A ground-state bootstrap for a spin-½ chain of period two with XZ, XX, YY and X terms

Each cell n ∈ ℤ has two spins ½, with Pauli matrices (Xₙ, Yₙ, Zₙ) and (X′ₙ, Y′ₙ, Z′ₙ), and

H = Σₙ [X′ₙZₙ₊₁ − 0.5 XₙX′ₙ + 2 YₙY′ₙ − Xₙ].

Without a trial state, bound ⟨X′ₙXₙ₊₁⟩ and the energy per cell, e, in every translation-invariant ground state.

Bounds are rounded outwards (lower ones down, upper ones up). Widths and percentages come from the printed bounds.

A ground state is stationary and no local operator A can lower its energy, so ⟨[H, A]⟩ = 0 and ⟨A†[H, A]⟩ ≥ 0. For example,

[H, Xₙ] = 2i(X′ₙ₋₁Yₙ − 2ZₙY′ₙ),
[H, Zₙ] = 2i(Yₙ + 2XₙY′ₙ + 0.5YₙX′ₙ),
[H, X′ₙ] = 2i(−2YₙZ′ₙ),
[H, Z′ₙ] = 2i(0.5XₙY′ₙ + 2YₙX′ₙ − Y′ₙZₙ₊₁).

A semidefinite program over locally translation-invariant density matrices on four spins (ordered 1, 1′, 2, …) gives only ⟨X′ₙXₙ₊₁⟩ ≥ −1. Each line adds one equation, or the real part of one inequality, rescaled and with its strings translated to the origin. It was picked for its gain and brevity, from up to 12 violated ones tried at that step. Its value at the previous optimum and the program's new bound follow.
- A = 2X′₁ + 2iY₁Z′₁ − Z₁Z′₁: ⟨9X₁ − 18Y₁Y′₁ − 9X′₁Z₂ + 4X₁X′₁Z₂ − 2Z₁Z′₁Z₂⟩ ≥ 20 (was 0.00), and now ⟨X′ₙXₙ₊₁⟩ ≥ −0.536.
- A = Y₁: ⟨2Z₁ + Z₁X′₁ + 2X′₁X₂⟩ = 0 (was −1.14), and now ⟨X′ₙXₙ₊₁⟩ ≥ −0.377.
- A = 2Y′₁ + iX₁Z′₁ − iZ₁X′₁: ⟨X₁ + 3X₁X′₁ + 2Y₁Y′₁ + Z₁Z′₁ − 6X′₁Z₂ + 4X₁Z₂⟩ ≥ 2 (was −0.60), and now ⟨X′ₙXₙ₊₁⟩ ≥ −0.341.
- A = Z₁Z′₁Y₂: ⟨2Y₁Z′₁Y₂ − 2Z₁Z′₁Z₂ − Z₁Z′₁Z₂X′₂⟩ = 0 (was −0.71), and now ⟨X′ₙXₙ₊₁⟩ ≥ −0.318.

Starting afresh from ⟨X′ₙXₙ₊₁⟩ ≤ 1:
- A = 2X′₁ + 2iY₁Z′₁ − Z₁Z′₁: ⟨9X₁ − 18Y₁Y′₁ − 9X′₁Z₂ + 4X₁X′₁Z₂ − 2Z₁Z′₁Z₂⟩ ≥ 20 (was 0.00), and now ⟨X′ₙXₙ₊₁⟩ ≤ 0.536.
- A = Z₁Y′₁X₂: ⟨2X₁X₂ + Y₁Y′₁X₂ − 2Z₁Y′₁Z₂Y′₂⟩ = 0 (was 0.99), and now ⟨X′ₙXₙ₊₁⟩ ≤ 0.469.
- A = Z₁Y′₁X′₂: ⟨2X₁X′₂ + Y₁Y′₁X′₂ − 2Z₁Y′₁Y₂Z′₂ + Z₁Z′₁Z₂X′₂⟩ = 0 (was 0.91), and now ⟨X′ₙXₙ₊₁⟩ ≤ 0.453.
- A = Y₁Z′₁: ⟨2X′₁ − Z₁Z′₁ − Y₁Y′₁Z₂ − X′₁X₂Z′₂⟩ = 0 (was 0.43), and now ⟨X′ₙXₙ₊₁⟩ ≤ 0.430.

Starting afresh from e ≤ 2.859:
- A = 2Z₁ − 2iX₁Y′₁ − iY₁X′₁: ⟨10X₁ − 8X′₁ + 25X₁X′₁ − 40Y₁Y′₁ − 24Z₁Z′₁ − 18X′₁Z₂ − 8X′₁Z′₂⟩ ≥ 36 (was −92.15), and now e ≤ −0.689.
- A = Z₁ − Z′₁ + iY₁X′₁: ⟨4X₁ + 4X′₁ − 5X₁X′₁ − 10Y₁Y′₁ + 6Z₁Z′₁ − 4X′₁Z₂⟩ ≥ 6 (was −5.42), and now e ≤ −1.137.
- A = Y₁ − 2Y′₁ + 2iZ₁X′₁: ⟨10X₁ − 8X′₁ + 9X₁X′₁ + 8Y₁Y′₁ + 4Z₁Z′₁ − 10X′₁Z₂⟩ ≥ 4 (was −19.12), and now e ≤ −1.546.

The state may be averaged over complex conjugation and over the Pauli strings that commute with H, which settles many equations. With the remaining ones that fit the window (for single strings A within it), and the inequalities of all A on k adjacent spins, the bounds are as follows. Widths are those of e, relative to the estimate |e| ≈ 2.85375 from the trial state below.

spins | k | equations | ⟨X′ₙXₙ₊₁⟩ | e | width / |e| | time
3 | 1 | 3 | −0.628 to 0.843 | −2.983 to −1.153 | 64% | 0.06 s
4 | 2 | 26 | 0.078 to 0.227 | −2.858 to −2.700 | 5.5% | 0.2 s
5 | 3 | 66 | 0.2044 to 0.2061 | −2.8539 to −2.8523 | 0.056% | 2 s

A matrix-product state of bond dimension 8 has ⟨X′ₙXₙ₊₁⟩ = 0.2058 and proves e ≤ −2.85375. On five spins:

conditions | ⟨X′ₙXₙ₊₁⟩
equations only | −0.565 to 0.565
equations, k = 1 | −0.361 to 0.413
equations, k = 2 | 0.142 to 0.221
equations, k = 3 | 0.2044 to 0.2061
e ≤ −2.85375 only | 0.195 to 0.217
equations, k = 3, e ≤ −2.85375 | 0.20541 to 0.20596

The interval from commutators, of width 0.0017, is 13 times narrower than the one from the trial energy, of width 0.022. Without a trial state, the best bounds are 0.2044 ≤ ⟨X′ₙXₙ₊₁⟩ ≤ 0.2061 and −2.8539 ≤ e ≤ −2.8523. They come from the first table's row for five spins. The programs' certificates are not printed.